N-representability conditions along a potential curve: starting from two C–C π bonds and one Si–C σ bond of the molecule CC#C[SiH3] with its C2–C3 bond stretched to 1.40 Å

We compare three geometries.
A. The molecule C₃H₆Si (SMILES CC#C[SiH3], with its heavy atoms numbered from the left), with its C2–C3 bond stretched from 1.21 to 1.40 Å. Its heavy atoms lie along y. Bond lengths in Å: C3–Si 1.84.
B. The molecule C₃H₆Si, with its C2–C3 bond stretched from 1.21 to 2.05 Å. Its heavy atoms lie along y. Bond lengths in Å: C3–Si 1.84.
C. The molecule C₃H₆Si, with its C2–C3 bond stretched from 1.21 to 3.10 Å. Its heavy atoms lie along y. Bond lengths in Å: C3–Si 1.84.

We keep 6 electrons in 6 localized RHF/cc-pVDZ orbitals, and freeze the other 32. Filled in the mean field: 1 = σ(C3–Si), 2 = πx(C2–C3), 3 = πz(C2–C3). Empty: 4 = πx*(C2–C3), 5 = πz*(C2–C3), 6 = σ*(C3–Si).

H = Σ h_pq E_pq + ½ Σ (pq|rs)(E_pq E_rs − δ_qr E_ps), where E_pq = a_p†a_q + b_p†b_q, and a and b annihilate up and down electrons. Our bounds are for this finite model, defined by these rounded integrals, with h_pq = h_qp, (pq|rs) = (qp|rs) = (rs|pq) and all others zero. Repulsion integrals under 8 were replaced by their mean field. All energies are in millihartree. H leaves out the nuclear repulsion and the frozen electrons' energy, which change with the geometry, so only the gaps can be compared between geometries. Each integral is given at A/B/C.
h11 = −2743/−2787/−2842, h22 = −2286/−2048/−2121, h33 = −2286/−2048/−2121, h44 = −2071/−1827/−1261, h55 = −2071/−1827/−1261, h66 = −1560/−1474/−1487, h16 = −376/−322/−318, h24 = 224/351/441, h35 = 224/351/441
(11|11) = 636/599/557, (11|22) = 369/385/438, (11|33) = 369/385/438, (11|44) = 389/328/209, (11|55) = 389/328/209, (11|66) = 462/412/373, (22|22) = 435/374/399, (22|33) = 401/346/364, (22|44) = 454/378/250, (22|55) = 421/352/237, (22|66) = 283/268/291, (33|33) = 435/374/399, (33|44) = 421/352/237, (33|55) = 454/378/250, (33|66) = 283/268/291, (44|44) = 501/451/493, (44|55) = 462/414/447, (44|66) = 294/230/147, (55|55) = 501/451/493, (55|66) = 294/230/147, (66|66) = 412/387/383
(12|12) = 29/52/78, (13|13) = 29/52/78, (14|14) = 37/35/15, (15|15) = 37/35/15, (16|16) = 93/71/58, (23|23) = 17/14/17, (24|24) = 136/140/88, (25|25) = 13/12/0, (26|26) = 8/11/15, (34|34) = 13/12/0, (35|35) = 136/140/88, (36|36) = 8/11/15, (45|45) = 20/18/23, (46|46) = 13/9/0, (56|56) = 13/9/0
(11|16) = 100/92/81, (11|24) = −128/−146/−123, (11|35) = −128/−146/−123, (22|16) = 74/64/68, (22|24) = 0/−38/−84, (22|35) = 0/−32/−72, (33|16) = 74/64/68, (33|24) = 0/−32/−72, (33|35) = 0/−38/−84, (44|16) = 88/58/27, (44|24) = 12/47/99, (44|35) = 10/40/86, (55|16) = 88/58/27, (55|24) = 10/40/86, (55|35) = 12/47/99, (66|16) = 38/14/0, (66|24) = −88/−87/−74, (66|35) = −88/−87/−74
(12|14) = −32/−42/−34, (12|26) = 10/14/19, (12|46) = −16/−18/−12, (13|15) = −32/−42/−34, (13|36) = 10/14/19, (13|56) = −16/−18/−12, (14|26) = −12/−13/−9, (14|46) = 20/16/0, (15|36) = −12/−13/−9, (15|56) = 20/16/0, (16|24) = −41/−38/−27, (16|35) = −41/−38/−27, (23|45) = 16/13/0, (24|35) = 110/117/76, (25|34) = 13/12/0, (26|46) = −10/−9/0, (36|56) = −10/−9/0

We want one set of conditions that bounds the energy E of the lowest singlet well at all three geometries. Which are needed where? The variational 2-RDM (two-electron reduced density matrix) lower bound, or bootstrap, is a semidefinite program. Its unknowns are the one- and two-body moments (expectation values), and it minimizes ⟨H⟩ under conditions that the true state meets. The moments that it finds, the minimizer, need not be those of any state. They can be taken real, and averaged over spin rotations and the changes of orbitals' signs that leave H unchanged. We start with the sum rules ⟨N⟩ = 6, ⟨E_pq N⟩ = 6⟨E_pq⟩ and ⟨S²⟩ = 0, and with ⟨O†O⟩ ≥ 0 for every O that removes two electrons (the P condition), adds two (Q) or moves one (G). At each step we try further conditions, going on to larger ones, up to a limit, if none gains much. We shortlist them by their results, and from that list keep the cheapest that lowers the largest gap at least half as much as the best.

For orbital 1, say, n1 = E11, m1 = 2 − n1, S1 is its spin, and z1, s1 and d1 project on zero, single and double occupation. Numbers are computed in floating point unless they are called proved. Proved bounds are rounded outwards. Unproved energies and gains can be off by 1 in their last digit, as we round them so that they add up. Working uses the printed numbers, an expectation value given without working uses the unrounded moments, and a 0 may be a small number rounded.

The upper bounds come from trial states. Their main configurations are given as the number of electrons in each orbital, with their weights rounded down.
At A, the lowest singlet eigenvector is at −8806.922, with 222000 91.8%, 211110 2.5%, 202200 2.1%, 220020 2.1%, 022002 0.31%, 200220 0.24%.
At B, the lowest singlet eigenvector is at −8324.173, with 222000 81.4%, 211110 5.4%, 202200 5.3%, 220020 5.3%, 200220 0.64%, 212100 0.29%.
At C, the lowest singlet eigenvector is at −8328.416, with 222000 59.1%, 211110 15.9%, 212100 5.3%, 221010 5.3%, 202200 4.0%, 220020 4.0%.

Step 1. P, Q and G leave gaps of 6.125, 15.420 and 2.153.

We look at A. We show a few of the moments, rounded, in units of 10⁻⁴. We mostly pick ones that differ a lot from the trial state's, or that a test below depends on.
moment | meaning | trial state | minimizer
z1 | σ(C3–Si) empty | 44 | 80
m1n6 | holes in σ(C3–Si) times electrons in σ*(C3–Si) | 188 | 310
n4n6 | electrons in πx*(C2–C3) times electrons in σ*(C3–Si) | 34 | 131
n5n6 | electrons in πz*(C2–C3) times electrons in σ*(C3–Si) | 34 | 131
S1·S6 | spin correlation of σ(C3–Si) and σ*(C3–Si) | −15 | −9
E61² | a pair from σ(C3–Si) to σ*(C3–Si) | −1182 | −1507
E42E53 | electrons from πx(C2–C3) to πx*(C2–C3) and from πz(C2–C3) to πz*(C2–C3) | −3035 | −3420
Against the trial state, the minimizer changes the terms of H that move no electrons by +9.17. Among the others, it saves most on moving two electrons from πx(C2–C3) and πz(C2–C3) to πx*(C2–C3) and πz*(C2–C3) (−8.13), then a pair from σ(C3–Si) to σ*(C3–Si) (−3.02), then a pair from πx(C2–C3) to πx*(C2–C3) (−2.51).
With K = n4 + n5 + n6 electrons excited, ⟨K(K − 1)⟩/⟨K⟩ would be 1 for double excitations alone. It is 1.15 in the trial state and 1.33 in the minimizer, whose excitations come in larger bunches.

To find the numbered tests, we scan thousands of simple inequalities at the minimizer, and pick a few that it breaks, favouring short ones with a large estimated gain. For contrast, we sometimes add one that it meets.

(1) The spin of σ(C3–Si) can't pair fully with πx(C2–C3), πz(C2–C3) and σ*(C3–Si) at once. They have spin j ≤ 3/2, and its product with a spin ½ is at least −(j + 1)/2. So S1·(S2 + S3 + S6) ≥ −(5/4) s1.
⟨(5/4) s1 + S1·S2 + S1·S3 + S1·S6⟩ = (5/4)(9) + (−7) + (−7) + (−9) = −11.75, which is impossible. The trial state gives 13.8. Mixing in 11.75/25.55 ≈ 46% of the trial state would repair it, so alone it can close at most that much of the gap.

We look at B.
moment | meaning | trial state | minimizer
m2 | holes in πx(C2–C3) | 1875 | 2422
m3 | holes in πz(C2–C3) | 1875 | 2422
z1 | σ(C3–Si) empty | 24 | 48
m3n5 | holes in πz(C2–C3) times electrons in πz*(C2–C3) | 3103 | 4095
E42E53 | electrons from πx(C2–C3) to πx*(C2–C3) and from πz(C2–C3) to πz*(C2–C3) | −3763 | −4731
Against the trial state, the minimizer changes the terms of H that move no electrons by +24.27. Among the others, it saves most on moving two electrons from πx(C2–C3) and πz(C2–C3) to πx*(C2–C3) and πz*(C2–C3) (−22.07), then a pair from πx(C2–C3) to πx*(C2–C3) (−7.61), then a pair from πz(C2–C3) to πz*(C2–C3) (−7.61).

(2) The spin of σ(C3–Si) can't pair fully with πx(C2–C3) and πz(C2–C3) at once. They have spin j ≤ 1. So S1·(S2 + S3) ≥ −s1.
⟨s1 + S1·S2 + S1·S3⟩ = 28 + (−20) + (−20) = −12, which is impossible. The trial state gives 16.9.

Erdahl's T2 condition is ⟨O†O + OO†⟩ ≥ 0 for any sum O of products of a creator followed by two annihilators. The three-body terms cancel.
(3) This tests the amplitude for moving two electrons from πx(C2–C3) and πz(C2–C3) to πx*(C2–C3) and πz*(C2–C3) with the T2 operators u = E25a3, v = E45a3 and w = E25a5, writing (u,v) for ⟨u†v + vu†⟩.
(u,u) = ⟨m3 − ½ m2m3 + ½ m2n5 − ½ m3n5 − 2 S2·S5⟩ = 2422 − ½(1155) + ½(1154) − ½(4095) − 2(211) = −48, which is already impossible
(v,v) = ⟨n5 + ½ m3n4 − ½ m3n5 − ½ n4n5 − 2 S4·S5⟩ = 2422 + ½(1154) − ½(4095) − ½(1153) − 2(−419) = 1213
(w,w) = ⟨1 − ½ m2 − n5 + d5 + ½ m2n5⟩ = 10000 − ½(2422) − 2422 + 840 + ½(1154) = 7784
(u,v) = ⟨½ E42m3 + E52E45⟩ = ½(−761) + 595 = 214.5
(u,w) = ⟨−½ E53 + ½ E53n5 + ½ E53m2 − ½ E52E23⟩ = −½(28) + ½(−381) + ½(−761) − ½(−596) = −287
(v,w) = ⟨−½ E42E53 − ½ E52E43⟩ = −½(−4731) − ½(−83) = 2407
For O = 7u − 3v + w, (O,O) = 49(−48) + 9(1213) + 7784 − 42(214.5) + 14(−287) − 6(2407) = −11120, which is impossible. The trial state gives 4000.

(4) X = m3 + 2 n6 − m1 − n5 takes integer values, so X² ≥ X.
⟨X⟩ = ⟨m3 + 2 n6 − m1 − n5⟩ = 2422 + 2(123) − 123 − 2422 = 123
⟨X²⟩ = ⟨m1 + m3 + n5 + 4 n6 + 2 z1 + 2 z3 + 2 d5 + 8 d6 − 2 m1m3 + 2 m1n5 − 4 m1n6 − 2 m3n5 + 4 m3n6 − 4 n5n6⟩ = 123 + 2422 + 2422 + 4(123) + 2(48) + 2(833) + 2(840) + 8(48) − 2(112) + 2(112) − 4(219) − 2(4095) + 4(106) − 4(106) = 219
⟨½X(X − 1)⟩ = ½(219) − ½(123) = 48, so it holds. The trial state gives 91.

We look at C. The unit is now 10⁻⁵.
moment | meaning | trial state | minimizer
z1 | σ(C3–Si) empty | 113 | 216
m1n6 | holes in σ(C3–Si) times electrons in σ*(C3–Si) | 680 | 1100
S2·S5 | spin correlation of πx(C2–C3) and πz*(C2–C3) | −1076 | −2577
S3·S4 | spin correlation of πz(C2–C3) and πx*(C2–C3) | −1076 | −2577
E61² | a pair from σ(C3–Si) to σ*(C3–Si) | −6441 | −8532
Against the trial state, the minimizer changes the terms of H that move no electrons by +2.38. Among the others, it saves most on moving a pair from σ(C3–Si) to σ*(C3–Si) (−1.21), then two electrons from σ(C3–Si) and πx(C2–C3) to πx*(C2–C3) and σ*(C3–Si) (−0.63), then two electrons from σ(C3–Si) and πz(C2–C3) to πz*(C2–C3) and σ*(C3–Si) (−0.63).

(5) X = n6 − m1, the electrons in σ(C3–Si) and σ*(C3–Si) less 2, takes integer values, so X² ≥ X.
⟨X⟩ = ⟨n6 − m1⟩ = 656 − 597 = 59
⟨X²⟩ = ⟨m1 + n6 + 2 z1 + 2 d6 − 2 m1n6⟩ = 597 + 656 + 2(216) + 2(259) − 2(1100) = 3
⟨½X(X − 1)⟩ = ½(3) − ½(59) = −28, which is impossible. The trial state gives 53. So alone it can close at most 28/81 ≈ 35% of the gap.

T1 is like T2, but for products of three annihilators. T2′ extends T2 by letting each of its two squares add its own single annihilators, on any of the same orbitals, to O. Braces limit O to some orbitals. Three sets in braces give the orbitals for each of O's three factors. We can ask that a few orbitals have a positive reduced density matrix, with only the electron numbers and spins that the other orbitals can complete. Its higher moments are new unknowns, shared with any other condition on those orbitals.
A condition's cost is its number of Lagrange multipliers: one for an equation or inequality, and r(r + 1)/2 for each spin block with r rows, which makes 2034 for P, Q and G. Its gain is the rise in the bound when we add it and solve again.
To search for good orbitals for a type of condition, we estimate the gains of many choices at one geometry, solve with up to three of the most promising, and list the best at that geometry. Other candidates may just take the orbitals of a numbered test. In all we solve with 31 conditions, and list 15. From a long list like this one we also drop some at random, but never the best of all at that geometry.
condition | cost | gain at A | gain at B | gain at C | largest gap
(1) alone | 1 | 0.094 | 0.044 | 0.000 | 15.376
(5) alone | 1 | 0.000 | 0.000 | 0.011 | 15.420
(3) with any coefficients | 6 | 0.030 | 0.387 | 0.000 | 15.033
density matrix of {1,6} | 15 | 0.098 | 0.003 | 0.011 | 15.417
T2 on {2,4}†{5}{3,5} | 24 | 0.118 | 0.733 | 0.000 | 14.687
T1 on {1,3,6} | 37 | 0.125 | 0.124 | 0.050 | 15.296
(2) for every choice of orbitals | 60 | 0.061 | 0.201 | 0.000 | 15.219
density matrix of {1,5,6} | 105 | 0.395 | 0.215 | 0.050 | 15.205
density matrix of {2,4,5} | 105 | 0.139 | 0.500 | 0.027 | 14.920
T2 on {2,3,5}†{2,4}{2,5} | 276 | 0.260 | 1.050 | 0.000 | 14.370
density matrices of {2,3,4}, {2,4,5} and {3,4,5} | 315 | 0.286 | 0.770 | 0.086 | 14.650
T2′ on {2,3,4,5}†{2,3}{2,4} | 744 | 0.342 | 2.054 | 0.059 | 13.366
density matrix of {2,3,4,5} | 860 | 1.689 | 11.407 | 0.527 | 4.436
T1 on {1,2,3,4,5} | 875 | 0.782 | 1.913 | 0.018 | 13.507
T2 on {2,3,4,5}†{2,3,4}{2,4,5} | 1896 | 0.586 | 4.807 | 0.323 | 10.613
We keep the density matrix of {2,3,4,5}, and the gaps become 4.436, 4.013 and 1.626.

Step 2. The largest gap is at A. The unit is now 10⁻⁴.
moment | meaning | trial state | minimizer
z1 | σ(C3–Si) empty | 44 | 75
n4n6 | electrons in πx*(C2–C3) times electrons in σ*(C3–Si) | 34 | 137
n5n6 | electrons in πz*(C2–C3) times electrons in σ*(C3–Si) | 34 | 137
S1·S5 | spin correlation of σ(C3–Si) and πz*(C2–C3) | 5 | 17
E42E53 | electrons from πx(C2–C3) to πx*(C2–C3) and from πz(C2–C3) to πz*(C2–C3) | −3035 | −3303
⟨K(K − 1)⟩/⟨K⟩ is 1.39, against 1.15 in the trial state.

(6) The spin of πz*(C2–C3) can couple to σ(C3–Si) only while that holds one electron, and S1·S5 is −¾ in a singlet and ¼ in a triplet. So S1·S5 ≤ ¼ s1.
⟨¼ s1 − S1·S5⟩ = ¼(17) − 17 = −12.75, which is impossible. The trial state gives 6.9.

(7) An odd number of electrons in σ*(C3–Si) leaves a net spin. With Y = n6 − 1 and T = 2 S1 + S6, Y + 2Tz is odd, so its square is at least 1, and averaging over rotations gives 3Y² + 4T² ≥ 3.
⟨Y²⟩ = ⟨1 − n6 + 2 d6⟩ = 10000 − 164 + 2(59) = 9954
⟨T²⟩ = ⟨3 s1 + ¾ s6 + 4 S1·S6⟩ = 3(17) + ¾(46) + 4(−17) = 17.5
⟨3Y² + 4T² − 3⟩ = 3(9954) + 4(17.5) − 30000 = −68, which is impossible. The trial state gives 306.

Doublet or quartet limits O to that spin.
We solve with 26 conditions, and list 11.
condition | cost | gain at A | gain at B | gain at C | largest gap
density matrix of {1,5} | 15 | 0.019 | 0.016 | 0.000 | 4.417
density matrix of {1,6} | 15 | 0.096 | 0.026 | 0.000 | 4.340
(7) for every choice of orbitals | 30 | 0.021 | 0.000 | 0.000 | 4.415
(6) for every choice of orbitals | 30 | 0.147 | 0.065 | 0.000 | 4.289
quartet T2 on {1,3,6}†{1,5,6}{3,5,6} | 171 | 0.448 | 0.108 | 0.098 | 3.988
T1 on {1,3,5,6} | 220 | 0.776 | 0.592 | 0.099 | 3.660
T1 on {1,2,4,6} | 220 | 0.776 | 0.592 | 0.099 | 3.660
density matrices of {1,3,6}, {1,4,6} and {1,5,6} | 315 | 0.521 | 0.605 | 0.250 | 3.915
T1 on {1,3,4,5,6} | 875 | 1.090 | 0.967 | 0.154 | 3.346
T2 on {1,2,3,5,6}†{1}{1,2,3,4,5,6} | 1865 | 1.016 | 0.567 | 0.270 | 3.446
T1 on {1,3,6}{2,4,5,6}{1,2,3,4,5} | 2020 | 1.998 | 1.569 | 0.610 | 2.444
We keep T1 on {1,3,4,5,6}, and the gaps become 3.346, 3.046 and 1.472.

Step 3. The largest gap is at A.
moment | meaning | trial state | minimizer
z1 | σ(C3–Si) empty | 44 | 60
m2n6 | holes in πx(C2–C3) times electrons in σ*(C3–Si) | 35 | 99
n4n6 | electrons in πx*(C2–C3) times electrons in σ*(C3–Si) | 34 | 99
E21E64 | electrons from σ(C3–Si) to πx(C2–C3) and from πx*(C2–C3) to σ*(C3–Si) | 257 | 302
E42E53 | electrons from πx(C2–C3) to πx*(C2–C3) and from πz(C2–C3) to πz*(C2–C3) | −3035 | −3244

(8) W = 3 S1·S3 − 5 S1·S5 vanishes unless σ(C3–Si) has an unpaired electron. If only orbital 3 has one too, W ≥ −9/4, and if only 5 has, W ≥ −5/4. If both have, W is −½ in the quartet and −3 or 4 in the doublets. So W ≥ −3 s1.
⟨3 s1 + 3 S1·S3 − 5 S1·S5⟩ = 3(37) + 3(−22) − 5(14) = −25, which is impossible. The trial state gives 72. So alone it can close at most 25/97 ≈ 26% of the gap.

(9) This tests the amplitude for moving two electrons from σ(C3–Si) and πx*(C2–C3) to πx(C2–C3) and σ*(C3–Si) with the T2′ operators u = a1E12, v = E64a1 and w = m1a2.
(u,u) = ⟨m1 − z1 − 2 S1·S2⟩ = 157 − 60 − 2(−8) = 113
(v,v) = ⟨n4 − ½ m1n4 + ½ m1n6 − ½ n4n6 − 2 S4·S6⟩ = 810 − ½(114) + ½(237) − ½(99) − 2(−14) = 850
(w,w) = ⟨m1 + 2 z1⟩ = 157 + 2(60) = 277
(u,v) = ⟨E21E64⟩ = 302
(u,w) = ⟨½ m1 + z1⟩ = ½(157) + 60 = 138.5
(v,w) = ⟨½ E21E64⟩ = ½(302) = 151
For O = 3u − v − w, (O,O) = 9(113) + 850 + 277 − 6(302) − 6(138.5) + 2(151) = −197, which is impossible. The trial state gives 199.

We solve with 12 conditions, and list 8.
condition | cost | gain at A | gain at B | gain at C | largest gap
(8) alone | 1 | 0.039 | 0.000 | 0.000 | 3.307
density matrix of {1,3,5} | 105 | 0.080 | 0.007 | 0.000 | 3.266
quartet T2 on {1,2,4}†{1,4,6}{2,4,6} | 171 | 0.358 | 0.060 | 0.008 | 2.988
density matrix of {1,2,4,6} | 860 | 0.950 | 0.830 | 0.670 | 2.396
quartet T2 on {1,2,3,5,6}†{1,4,5,6}{2,4,5,6} | 1275 | 0.688 | 0.309 | 0.274 | 2.737
density matrices of {1,2,4,6} and {1,3,5,6} | 1720 | 1.392 | 1.465 | 1.177 | 1.954
quartet T2 on {1,2,3,4,5,6}†{1,4,5,6}{2,4,5,6} | 1830 | 0.872 | 0.493 | 0.319 | 2.553
T2 on {1,2,4,6}†{1,2,6}{1,4,6} | 1896 | 0.622 | 0.343 | 0.281 | 2.724
We keep the density matrix of {1,2,4,6}, and the gaps become 2.396, 2.216 and 0.802.

Step 4. The largest gap is at A.
moment | meaning | trial state | minimizer
m1m3 | holes in σ(C3–Si) times holes in πz(C2–C3) | 35 | 71
m3n6 | holes in πz(C2–C3) times electrons in σ*(C3–Si) | 35 | 69
S1·S5 | spin correlation of σ(C3–Si) and πz*(C2–C3) | 5 | 14
E42E53 | electrons from πx(C2–C3) to πx*(C2–C3) and from πz(C2–C3) to πz*(C2–C3) | −3035 | −3194
E61E53 | electrons from σ(C3–Si) to σ*(C3–Si) and from πz(C2–C3) to πz*(C2–C3) | 723 | 902

We solve with 18 conditions, and list 11.
condition | cost | gain at A | gain at B | gain at C | largest gap
density matrix of {1,2,5} | 105 | 0.166 | 0.044 | 0.000 | 2.230
quartet T2 on {1,2,4,5}†{1,3,5}{2,3,5} | 300 | 0.195 | 0.063 | 0.000 | 2.201
density matrices of {1,2,5}, {1,5,6} and {3,4,6} | 315 | 0.166 | 0.045 | 0.000 | 2.230
density matrices of {1,2,3}, {1,2,5}, {1,3,4} and {1,3,6} | 420 | 0.166 | 0.044 | 0.034 | 2.230
density matrix of {3,4,5,6} | 860 | 0.517 | 0.371 | 0.078 | 1.879
T1 on {1,2,4,5,6} | 875 | 0.066 | 0.004 | 0.000 | 2.330
quartet T2 on {1,2,3,4,5,6}†{1,3,4,5}{2,3,4,5} | 1830 | 0.277 | 0.112 | 0.014 | 2.119
all of T1 | 2695 | 0.273 | 0.207 | 0.157 | 2.123
quartet T2 on {1,2,3,4,5}†{1,3,4,5,6}{2,3,4,5,6} | 2850 | 0.327 | 0.212 | 0.029 | 2.069
T2′ on {1,2,3,4,5} | 10455 | 0.470 | 0.213 | 0.080 | 2.003
T2 on {1,2,3,4,5,6}†{2,3,4,5}{2,3,4,5,6} | 12270 | 0.459 | 0.273 | 0.148 | 1.943
We keep the density matrix of {3,4,5,6}, and the gaps become 1.879, 1.845 and 0.724.

Step 5. The largest gap is at A.
moment | meaning | trial state | minimizer
S1·S6 | spin correlation of σ(C3–Si) and σ*(C3–Si) | −15 | −25
S2·S4 | spin correlation of πx(C2–C3) and πx*(C2–C3) | −166 | −180
S3·S5 | spin correlation of πz(C2–C3) and πz*(C2–C3) | −166 | −181
E52E43 | electrons from πx(C2–C3) to πz*(C2–C3) and from πz(C2–C3) to πx*(C2–C3) | 453 | 633
E61E42 | electrons from σ(C3–Si) to σ*(C3–Si) and from πx(C2–C3) to πx*(C2–C3) | 723 | 943

We solve with 5 conditions, and list 4.
condition | cost | gain at A | gain at B | gain at C | largest gap
density matrices of {1,2,3}, {1,2,5}, {1,3,4} and {1,3,5} | 420 | 0.000 | 0.000 | 0.000 | 1.879
density matrix of {1,3,5,6} | 860 | 0.329 | 0.636 | 0.447 | 1.550
all of T1 | 2695 | 0.093 | 0.107 | 0.107 | 1.786
quartet T2 | 4095 | 0.044 | 0.066 | 0.050 | 1.835
We keep the density matrix of {1,3,5,6}, and the gaps become 1.550, 1.209 and 0.277.

The non-parallelity error, the largest gap less the smallest, has gone from 13.267 to 1.273. For comparison, P, Q and G would leave 2.800, 11.493 and 1.643 with all of T1 at a cost of 2695, or 0.927, 5.613 and 0.268 with all of T2′ at a cost of 30201.

For the conditions that we kept, the Lagrange multipliers write H as a constant plus terms with nonnegative expectation values (a sum-of-squares certificate, too long to print). Rounding them and the trial states, checking in exact arithmetic and rounding the result outwards proves −8808.473 ≤ E(A) ≤ −8806.922, −8325.383 ≤ E(B) ≤ −8324.173 and −8328.693 ≤ E(C) ≤ −8328.415.
Evaluating the certificate in the trial state shows where the remaining gap at A is, rounded so as to add up: 0.072 in P, 0.014 in Q, 0.655 in G, 0.355 in the density matrix of {2,3,4,5}, 0.187 in the density matrix of {1,2,4,6}, 0.163 in the density matrix of {3,4,5,6} and 0.104 in the density matrix of {1,3,5,6}. The other condition has under 0.001.